The one-dimensional soft-Coulomb model of He₃²⁺

Four electrons on a continuous line repel by w(r) = 1/√(r² + 1), in atomic units. Fixed nuclei of charges 2, 2 and 2 at x = −2.25, −0.75 and 2.25 attract each with v(x) = −2/√((x + 2.25)² + 1) − 2/√((x + 0.75)² + 1) − 2/√((x − 2.25)² + 1). E is the lowest singlet, and E′ the lowest triplet. Nuclear repulsion is not included.

Bounds, including those on v, orbital energies and Onsager's cost, are rounded outwards (lower ones down, upper ones up). Gaps and the percentage recovered come from the printed numbers.

Cutting the line at ±10 with Neumann conditions can only lower E, and v ≥ −0.634 outside. With one, two, three or four electrons out there, their repulsion dropped and the rest bounded as below, the energy is at least −8.080 − 0.634 = −8.714, −6.082 − 2 × 0.634 = −7.350, −3.397 − 3 × 0.634 = −5.299 or −4 × 0.634 = −2.536. So a lower bound for |x| < 10 holds on the whole line, up to −8.714.

At the nuclei, v(−2.25) = −2 − 2/√3.25 − 2/√21.25 = −3.543, v(−0.75) = −2/√3.25 − 2 − 2/√10 = −3.742 and v(2.25) = −2/√21.25 − 2/√10 − 2 = −3.066. Inside the cuts, orbitals 1 to 6 have energies of at least −3.397, −2.777, −2.457, −1.906, −1.488, −1.167. Dropping w gives E ≥ −2 × 3.397 − 2 × 2.777 = −12.348.

Onsager: w is positive definite, so the four electrons with countercharges 1.1, 1.3 and 1.2 at −2.25, −0.75 and 2.25 have energy ≥ 0, self-terms included. In place of their repulsion, v becomes −0.9/√((x + 2.25)² + 1) − 0.7/√((x + 0.75)² + 1) − 0.8/√((x − 2.25)² + 1), at a cost of ½(4 + 1.1² + 1.3² + 1.2²)w(0) + 1.43w(1.5) + 1.56w(3) + 1.32w(4.5) ≤ 5.743. The new levels inside the cuts give E ≥ −2 × 1.277 − 2 × 0.975 − 5.743 = −10.247, recovering 73% of w's effect (about 2.88).

A preliminary trial state gives E ≤ −9.46. Bazley's inequality w ≥ P[P(w + c)⁻¹P]⁻¹P − c holds for any projection P and shift c > 0. If P keeps the orbital products with energy under the cutoff −9.46 + 6c, all others stay at or above −9.46, and a finite matrix gives the bound. Projected singly, the pairs in the orbitals (1,1,2,2), even or odd under exchange, would trade means for harmonic means:
pair | number | ⟨w⟩ | 1/⟨1/(w + 0.1)⟩ − 0.1
(1,1) even | 1 | 0.748 | 0.689
(1,2) odd | 3 | 0.505 − 0.079 ≈ 0.426 | 0.381
(1,2) even | 1 | 0.505 + 0.079 ≈ 0.584 | 0.485
(2,2) even | 1 | 0.561 | 0.446
First order is about −12.348 + 0.748 + 3 × 0.426 + 0.584 + 0.561 ≈ −9.177. The cutoff −8.86 keeps 95 singlets and gives −9.481. The best trial state's main configurations in the first eight orbitals have these uncertified weights.
orbitals | energy | in that matrix's lowest state | in the best trial state
(1,1,2,2) | −2 × 3.397 − 2 × 2.777 = −12.348 | 0.6814 | 0.6789
(1,1,2,3) | −2 × 3.397 − 2.777 − 2.457 = −12.028 | 0.1740 | 0.1742
(1,1,2,4) | −2 × 3.397 − 2.777 − 1.906 = −11.477 | 0.0728 | 0.0728
(1,2,2,3) | −3.397 − 2 × 2.777 − 2.457 = −11.408 | 0.0460 | 0.0459
(1,2,3,3) | −3.397 − 2.777 − 2 × 2.457 = −11.088 | 0.0065 | 0.0067
(1,2,2,4) | −3.397 − 2 × 2.777 − 1.906 = −10.857 | 0.0028 | 0.0032
(1,1,2,6) | −2 × 3.397 − 2.777 − 1.167 = −10.738 | 0.0023 | 0.0024
all others | – | 0.0142 | 0.0159

Rayleigh–Ritz with walls at ±10 gives upper bounds, and gaps are relative to w's effect, 2.88.
c | cutoff | Neumann states | lower | upper | gap | time
0.1 | −8.86 | 95 | −9.481 | −9.469 | 0.42% | 90 ms
0.3 | −7.66 | 286 | −9.4741 | −9.4702 | 0.14% | 0.14 s
0.7 | −5.26 | 1424 | −9.47145 | −9.47071 | 0.026% | 1.4 s
So −9.47145 ≤ E ≤ −9.47071. The trial state has ⟨Σw⟩ ≈ 2.67 and largest natural occupations 1.988, 1.943, 0.057, 0.009, with 1.23, 1.25 and 1.52 electrons nearest to x = −2.25, −0.75 and 2.25.

The same method encloses the other state.
state | bound without w (inside the cuts) | main orbitals and weight | lower | upper | minus E
lowest triplet | −12.028 | (1,1,2,3), 85% | −9.2578 | −9.2559 | [0.21291, 0.21555]

Moving the three nuclei gives:
spacings | nuclear repulsion | that plus E | E′ − E
0.5, 2 | 4w(0.5) + 4w(2) + 4w(2.5) = 6.8521 | [−4.1948, −4.1921] | [0.4659, 0.4714]
1, 2.5 | 4w(1) + 4w(2.5) + 4w(3.5) = 5.4129 | [−4.8220, −4.8199] | [0.3378, 0.3455]
1.5, 3 | 4w(1.5) + 4w(3) + 4w(4.5) = 4.351434 | [−5.12002, −5.11927] | [0.21291, 0.21555]
2, 3.5 | 4w(2) + 4w(3.5) + 4w(5.5) = 3.6033 | [−5.2049, −5.2016] | [0.1073, 0.1142]
3, 4.5 | 4w(3) + 4w(4.5) + 4w(7.5) = 2.6613 | [−5.1836, −5.1791] | [0.0078, 0.0171]
So along this path the total has a local minimum between (1.5, 3) and (3, 4.5).